Temple and Schur bounds for Ni₄ as a triangle with a dangling site

All 4 sites are Ni²⁺ (s = 1). H = Σ J Sᵢ·Sⱼ over 4 bonds (model values, cm⁻¹):
J = 8 on 1–3
J = 7 on 2–3
J = 4 on 3–4
J = −4 on 1–2
Bound E(S), the lowest energy of total spin S, and find the ground state's spin.

Bounds are rounded outwards (lower ones down, upper ones up), and the squared elements w and the terms of Schur's sum are rounded up. Errors and differences come from the printed numbers.

With S(…) summing spins, H is H₀ = −4 S₁·S₂ + 7 S(1,2,4)·S₃ plus V = S₁·S₃ − 3 S₃·S₄. If S(1,2) and S(1,2,4) have spins a and b, H₀ has Kambe's levels ε = −2 a(a+1) − 3.5 b(b+1) + 3.5 S(S+1) + 1. Piece by piece,
  S₁·S₃ ≥ −1×(1 + 1) = −2
  −3 S₃·S₄ ≥ −3×1×1 = −3
So V ≥ −2 − 3 = −5.

By Weyl, a sector's nth level is at least its nth ε − 5; ρ is this bound for n = 2. Its first Kambe state has ⟨H⟩ = η ≥ E, where each bond of V adds J × projection factors × the dot product of the groups it joins. V's squared elements w to other states follow from 6j symbols, and only nonzero ones are listed. Temple gives E ≥ η − Σw/(ρ − η) if η < ρ. The Schur complement gives E ≥ L if L < ρ and Σ w/(ε − 5 − L) ≤ η − L.

S = 2, 6 multiplets: (a, b) = (2, 3) at ε = −32, (2, 2) at −11, (1, 2) at −3, (2, 1) at 3, …
  η = −32 + 1×(1/3)×(−4) − 3×(1/3)×(−4) = −88/3, between −29.33334 and −29.33333, and ρ = −16.
  To (2, 2) at −11: w = (1 + 2×3)²×7/45 < 7.6223
  To (1, 2) at −3: w < 0.46667
  Temple: E ≥ −29.33334 − 8.08897/13.33333 ≥ −29.941.
  Schur: L = −29.903 works, as 7.6223/13.903 + 0.46667/21.903 ≤ 0.54825 + 0.02131 = 0.56956 ≤ 0.56966.

S = 1, 6 multiplets: (a, b) = (2, 2) at ε = −25, (1, 2) at −17, (2, 1) at −11, (1, 1) at −3, …
  η = −25 + 1×(5/12)×(−3) − 3×(1/6)×(−3) = −24.75, and ρ = −22.
  To (1, 2) at −17: w = 3/16 = 0.1875
  To (2, 1) at −11: w = (1 + 2×3)²×3/16 = 9.1875
  To (1, 1) at −3: w = 5/16 = 0.3125
  Temple: E ≥ −24.75 − 9.6875/2.75 ≥ −28.273.
  Schur: L = −25.759 works, as 0.1875/3.759 + 9.1875/9.759 + 0.3125/17.759 ≤ 0.0499 + 0.9415 + 0.0176 = 1.009 ≤ 1.009.

Diagonalization certifies −29.76460 ≤ E(2) ≤ −29.76459. Errors from that upper end, relative to η − E ≈ −29.33333 + 29.76459 = 0.43126, with Schur and Ritz keeping the lowest Kambe states exactly:
  Weyl: ≥ −37 (1678%)
  Temple: ≥ −29.941 (41%)
  1 state: ≥ −29.903 (32%), ≤ −29.33333 (100%)
  2 states: ≥ −29.7713 (1.6%), ≤ −29.738 (6.2%)
  3 states: ≥ −29.7674 (0.65%), ≤ −29.753 (2.7%)
  5 states: ≥ −29.76460 (<0.01%), ≤ −29.76457 (<0.01%)
Second-order perturbation theory, −29.33333 − 7.6223/21 − 0.46667/29 ≈ −29.712, is too high by 12% of η − E.

For other spins Weyl gives E(0) ≥ −23 from (2, 1), E(3) ≥ −16 from (2, 3), E(4) ≥ 12 from (2, 3). So S = 2 is lowest, by between −25.759 + 29.76459 = 4.00559 and −24.75 + 29.7646 = 5.0146 cm⁻¹.